Casimir bounds for spins 2 on a polyhedron of 18 triangles and 2 quadrilaterals

All 13 sites have spin s = 2. H = Σ J Sᵢ·Sⱼ over 31 bonds:
J = 1 on the path 1–2–…–13, 1–4, 1–12, 2–5, 2–7, 2–12, 2–13, 3–5, 4–9, 4–10, 4–12, 5–7, 5–9, 6–9, 7–11, 7–13, 8–11, 9–11, 10–12, 11–13
Bound E₀, the lowest of its 1.2×10⁹ energies, by splitting H into solvable pieces.

Bounds, including those in the coupled state's steps, are rounded outwards (lower ones down, upper ones up). Gaps, the slack and its shares come from the printed numbers.

If H is a sum of pieces, E₀ is at least the sum of their lowest eigenvalues. S(A) sums the spins on the sites A, so S(A)² = Σ s(s+1) + 2Σ Sᵢ·Sⱼ. Two such spins of sizes a and b, coupled to c (written a ⊗ b → c), have S(A)·S(B) = [c(c+1) − a(a+1) − b(b+1)]/2. Images are under the 4 symmetries generated by (2 4)(7 9)(10 13) and (1 8)(2 7)(3 6)(4 9)(11 12).

Minimizing each bond, E₀ ≥ −31×2×(2 + 1) = −186. That would need S₂·S(1,3,5,7,12,13) = −6×6 = −36, below its minimum −26.

A star is a site with some of its neighbours. A linear program shares the couplings among stars:
  0.5 S₂·S(1,3,5,7,12,13) ≥ −0.5×2×(12 + 1) = −13; likewise S₄·S(1,3,5,9,10,12), S₇·S(2,5,6,8,11,13) and S₉·S(4,5,6,8,10,11)
  0.5 S₅·S(2,3,4,6,7,9) ≥ −0.5×2×(12 + 1) = −13
  0.5 S₁₁·S(7,8,9,10,12,13) ≥ −0.5×2×(12 + 1) = −13; likewise S₁₂·S(1,2,4,10,11,13)
  0.5 S₁₀·S(4,9,11,12) ≥ −0.5×2×(8 + 1) = −9; likewise S₁₃·S(2,7,11,12)
  0.5 S₁·S(2,4,12) ≥ −0.5×2×(6 + 1) = −7; likewise S₈·S(7,9,11)
  0.5 S₃·S(2,4,5) ≥ −0.5×2×(6 + 1) = −7; likewise S₆·S(5,7,9)
Pairs in several pieces get their full J: 2×0.5 = 1 on 1–2, 1–12, 2–3, 2–5, 2–7, 2–12, 2–13, 3–5, 10–11, 11–12 (and pairs equivalent by symmetry). So E₀ ≥ −4×13 − 13 − 2×13 − 2×9 − 2×7 − 2×7 = −137. No weights do better: ⟨Sᵢ·Sⱼ⟩ = −5 on 1–2, 3–5, 10–11; −4 on 1–12, 2–5, 2–12, 2–13, 11–12; −4.5 on 2–3, 2–7 (and images) obeys all such inequalities at this energy. But it makes S(10,11,12)² = 18 + 2×(−2×5 − 4) = −10, below its minimum 0.

Adding triangles:
  0.25 S(1,2,12)² ≥ 0; likewise S(1,4,12)², S(7,8,11)² and S(8,9,11)²
  0.5 S₂·S(1,3) ≥ −0.5×2×(4 + 1) = −5; likewise S₄·S(1,3), S₇·S(6,8) and S₉·S(6,8)
  0.25 S(2,3,5)² ≥ 0; likewise S(3,4,5)², S(5,6,7)² and S(5,6,9)²
  0.25 S(2,5,7)² ≥ 0; likewise S(4,5,9)²
  0.25 S(2,7,13)² ≥ 0; likewise S(4,9,10)²
  0.25 S(2,12,13)² ≥ 0; likewise S(4,10,12)², S(7,11,13)² and S(9,10,11)²
  0.25 S(10,11,12)² ≥ 0; likewise S(11,12,13)²
Pairs in several pieces get their full J: 2×0.5 = 1 on 1–2, 1–12, 2–3, 2–5, 2–7, 2–12, 2–13, 3–5, 10–11, 11–12 (and pairs equivalent by symmetry). Subtract the squares' s(s+1) terms, 13.5×6 = 81. So E₀ ≥ −4×5 − 81 = −101. Bicliques such as S(2,4)·S(1,3,5,12) gain nothing.

S(A)², S(B)² and S(A)·S(B) commute, so mixed pieces are solvable too, bonded or not:
  S₁₀·S(4,9,11,12) + 0.25 S(4,9,11,12)² is least at 2 ⊗ 4 → 2: (−10) + 0.25×20 = −5 [2 images]
  S₁·S(2,4,12) + 0.25 S(2,4,12)² is least at 2 ⊗ 4 → 2: (−10) + 0.25×20 = −5 [2 images]
  0.14 S₂·S(3,5,7) + 0.035 S(3,5,7)² is least at 2 ⊗ 4 → 2: 0.14×(−10) + 0.035×20 = −0.7 [4 images]
  0.11 S(2,5)·S(3,7) + 0.115 S(2,5)² + 0.02 S(3,7)² is least at 2 ⊗ 4 → 2: 0.11×(−10) + 0.115×6 + 0.02×20 = −0.01 [4 images]
  0.75 S₃·S(2,4,5) + 0.195 S(2,4,5)² is least at 2 ⊗ 3 → 1: 0.75×(−8) + 0.195×12 = −3.66 [2 images]
  −0.11 S₃·S(5,7,9) + 0.03 S(5,7,9)² is least at 2 ⊗ 3 → 5: −0.11×6 + 0.03×12 = −0.3 [2 images]
  −0.95 S₂·S₄ ≥ −0.95×2×2 = −3.8; likewise S₇·S₉
  −0.5 S₂·S₁₁ ≥ −0.5×2×2 = −2; likewise S₄·S₁₁, S₇·S₁₂ and S₉·S₁₂
Pairs in several pieces get their full J: 0.75 + 0.14 + 0.11 = 1 on 2–3; 0.5 + 0.39 + 0.06 − 0.95 = 0 on 2–4; 0.39 + 0.23 + 0.14 + 0.11 + 0.07 + 0.06 = 1 on 2–5; 0.07 + 0.04 − 0.11 = 0 on 2–6; 0.5 + 2×0.14 + 2×0.11 = 1 on 2–7; 0.5 − 0.5 = 0 on 2–11; 2×0.5 = 1 on 2–12, 11–12; 0.75 + 2×0.11 + 2×0.07 − 0.11 = 1 on 3–5 (and pairs equivalent by symmetry). Subtract the squares' s(s+1) terms, 6.35×6 = 38.1. So E₀ ≥ −2×5 − 2×5 − 4×0.7 − 4×0.01 − 2×3.66 − 2×0.3 − 2×3.8 − 4×2 − 38.1 = −84.46.

Any state's mean energy bounds E₀ from above. A collinear state with 2, 4, 6, 8, 11 down frustrates 1–12, 3–5, 5–7, 5–9, 7–13, 8–11, 9–10, 10–12, 12–13 and gives −22×4 + 9×4 = −52. In a coupled state Sᵢ acts as gᵢS(A) (projection theorem), with g = 1 at first. Joining A to B adds the energy K times the product S(A)·S(B), where K = Σ J gᵢgⱼ over the bonds between them:
  Align S(2,4,6,11) to 8: g = 1/4.
  Align S(3,7,9,12) to 8: g = 1/4.
  Align S(5,10,13) to 6: g = 1/3.
  S(3,7,9,12) with S₈, 8 ⊗ 2 → 6: product (42 − 72 − 6)/2 = −18, K = 2×1×(1/4) = 0.5, energy −9; g scales by (72 − 18)/42 = 9/7 and −2/7.
  S₁ with S(2,4,6,11), 2 ⊗ 8 → 6: product (42 − 6 − 72)/2 = −18, K = 2×1×(1/4) = 0.5, energy −9; g scales by (6 − 18)/42 = −2/7 and 9/7.
  S(1,2,4,6,11) with S(3,7,8,9,12), 6 ⊗ 6 → 5: product (30 − 42 − 42)/2 = −27, K = 2×1×(−2/7)×(9/28) + 11×1×(9/28)×(9/28) = 747/784, energy < −25.725; g scales by 1/2 and 1/2.
  S(1,2,3,4,6,7,8,9,11,12) with S(5,10,13), 5 ⊗ 6 → 1: product (2 − 30 − 42)/2 = −35, K = 14×1×(9/56)×(1/3) = 0.75, energy −26.25.
So E₀ ≤ −2×9 − 25.725 − 26.25 = −69.975, with S = 1.

method | certified E₀ | relative gap to −75.255
31 bonds | ≥ −186.000 | 147%
+ 437 stars | ≥ −137.000 | 82%
+ 18 triangles | ≥ −101.000 | 34%
+ 47 bicliques | ≥ −101.000 | 34%
22 pieces as above | ≥ −84.460 | 12%
best mixed pieces found on pairs, ≤ 6 connected sites, stars or bicliques (0.7 s) | ≥ −82.153 | 9.2%
SDP, ⟨O†O⟩ ≥ 0 for O linear in the spins (29 moments, <0.1 s) | ≥ −98.609 | 31%
SDP, O quadratic (913 moments, 1 s) | ≥ −76.478 | 1.6%
collinear | ≤ −52.000 | 31%
coupled | ≤ −69.975 | 7.0%
matrix-product state (80 multiplets kept, S = 3, 8 s) | ≤ −75.255 | 0

Uncertified ⟨Sᵢ·Sⱼ⟩, averaged over images, in the matrix-product state (coupled state in brackets): −4.00 (−4.50) on 1–2, −0.58 (2.48) on 1–12, −3.96 (−2.79) on 2–3, −2.21 (−1.88) on 2–5, −2.03 (−2.79) on 2–7, −1.82 (−2.79) on 2–12, −2.21 (−1.88) on 2–13, −0.37 (−1.88) on 3–5, −2.73 (−1.88) on 10–11, −1.57 (−2.79) on 11–12. The last split's slack, −75.255 + 84.46 = 9.205, divides among its pieces by how far their means in that state (from unrounded correlations) exceed their minima:
piece | mean | minimum | share with images
S₁₀·S(4,9,11,12) + 0.25 S(4,9,11,12)² | −3.83 | −5 | 25%
S₁·S(2,4,12) + 0.25 S(2,4,12)² | −3.95 | −5 | 23%
0.75 S₃·S(2,4,5) + 0.195 S(2,4,5)² | −2.91 | −3.66 | 16%
0.11 S(2,5)·S(3,7) + 0.115 S(2,5)² + 0.02 S(3,7)² | 0.30 | −0.01 | 13%
0.14 S₂·S(3,5,7) + 0.035 S(3,5,7)² | −0.47 | −0.7 | 10%
−0.5 S₂·S₁₁ | −1.83 | −2 | 7%
−0.11 S₃·S(5,7,9) + 0.03 S(5,7,9)² | −0.17 | −0.3 | 3%
−0.95 S₂·S₄ | −3.717 | −3.8 | 2%
Rounding makes the shares total 99%.